Three different atoms in a one-dimensional trap

Atoms A, B and C of masses 1, 2 and 3 move on a continuous line, each in a harmonic trap with ħ = ω = 1. Pairs repel by gδ(x − x′), with g(AB) = 0.5, g(AC) = 3 and g(BC) = 0.5. E is the third level of even parity of the internal motion, without the centre of mass's ½.

Bounds are rounded outwards (lower ones down, upper ones up). Gaps come from the printed numbers.

In mass-scaled coordinates this is a plane oscillator, where a pair of reduced mass μ makes a δ line of strength γ = g√μ: 0.5√(2/3) = 0.40825 for AB, 3√(3/4) = 2.5981 for AC and 0.5√(6/5) = 0.54772 for BC. Each ordering fills a wedge of angle φ, with cos²φ = (2/3) × (3/4)/1² = 1/2 (45.00°) for BAC, cos²φ = (2/3) × (6/5)/2² = 1/5 (63.43°) for ABC and cos²φ = (3/4) × (6/5)/3² = 1/10 (71.57°) for ACB. Free levels are 1, 3, 3, 3, 5, 5, 5, 5, …, and hard cores on all three pairs give 1 + 180°/45.00° in BAC, so 3 ≤ E ≤ 5.

In the free states with (2, 0), (1, 1) and (0, 2) quanta along and across AB, √π V = 0.40825 × [[1, 0, 0], [0, 0, 0], [0, 0, 1/2]] + 2.5981 × [[3/8, 0.1768, 3/8], [0.1768, 3/4, 0.1768], [3/8, 0.1768, 3/8]] + 0.54772 × [[9/25, 0.1131, 6/25], [0.1131, 12/25, −0.3960], [6/25, −0.3960, 33/50]] ≈ [[1.580, 0.521, 1.106], [0.521, 2.211, 0.242], [1.106, 0.242, 1.540]], with eigenvalues 0.431, 1.869 and 3.030, so first order estimates 3 + 1.869/√π = 4.054.

Weinstein weakens each line by letting it act on only n Hermite modes. With G their free resolvent, each negative eigenvalue of 1/γ + G(ε) is a level lifted above ε. Take ε = 3.14 and the mode exp(−x²/2), which leaves 2.64 for the motion across. On one line G = Γ(−1.07)/2Γ(−0.57) = −1.9308. Between lines √π G = Σⱼ C(2j, j) 4⁻ʲ cos²ʲφ/(2j + 1 − ε):
AB and AC: −1/2.14 − (1/4)/0.14 + (3/32)/1.86 + (5/128)/3.86 + (35/2048)/5.86 + …, so the whole series gives G = −1.2344
AB and BC: −1/2.14 − (1/10)/0.14 + (3/200)/1.86 + (1/400)/3.86 + (7/16000)/5.86 + …, so G = −0.6617
AC and BC: −1/2.14 − (1/20)/0.14 + (3/800)/1.86 + (1/3200)/3.86 + 2.73×10⁻⁵/5.86 + …, so G = −0.4640.
On AB, AC and BC, 1/γ + G = [[2.4495 − 1.9308, −1.2344, −0.6617], [−1.2344, 0.3849 − 1.9308, −0.4640], [−0.6617, −0.4640, 1.8257 − 1.9308]], with eigenvalues −2.35, −0.018 and 1.23. Of four free levels under 3.14, two can stay, so E ≥ 3.14. At 3.19, [[1.059, −0.962, −0.549], [−0.962, −1.005, −0.405], [−0.549, −0.405, 0.436]] lifts one of four, too few.

Rayleigh–Ritz with polynomials in each wedge's polar coordinates gives upper bounds. Gaps are relative to the shift from 3, about 0.727.
n | trial functions | lower | upper | gap | time
1 | 7 | 3.14 | 4.90 | 242% | 0.12 s
2 | 19 | 3.719 | 3.764 | 6.2% | 0.14 s
4 | 61 | 3.72622 | 3.72678 | 0.077% | 0.16 s
8 | 127 | 3.72664 | 3.72677 | 0.018% | 0.25 s
16 | 271 | 3.726727 | 3.726764 | 0.0051% | 0.44 s
32 | 433 | 3.726752 | 3.726764 | 0.0017% | 1.2 s
So 3.726752 ≤ E ≤ 3.726764. Eight modes give 3.685 without AB (whose trial ⟨V⟩ is 0.045), 3.268 without AC (whose trial ⟨V⟩ is 0.279) and 3.580 without BC (whose trial ⟨V⟩ is 0.105).

The same methods enclose the other low levels of this symmetry.
level | free | bounds (lower at n = 8) | all cores hard
lowest | 1 | [2.04041, 2.04115] | 1 + 180°/71.57° ≈ 3.515 in ACB
second | 3 | [3.188376, 3.188377] | 1 + 180°/63.43° ≈ 3.838 in ABC
fourth | 3 | [3.9193, 3.9209] | 3 + 180°/71.57° ≈ 5.515 in ACB
fifth | 5 | [5.140722, 5.140726] | 3 + 180°/63.43° ≈ 5.838 in ABC
sixth | 5 | [5.176651, 5.176656] | 1 + 360°/71.57° ≈ 6.030 in ACB

Scaling all couplings:
g(AB), g(AC), g(BC) | lower at n = 16 | upper
0.05, 0.3, 0.05 | 3.1030946 | 3.1030953
0.25, 1.5, 0.25 | 3.448490 | 3.448518
1, 6, 1 | 4.028262 | 4.028280
5, 30, 5 | 4.6538392 | 4.6538429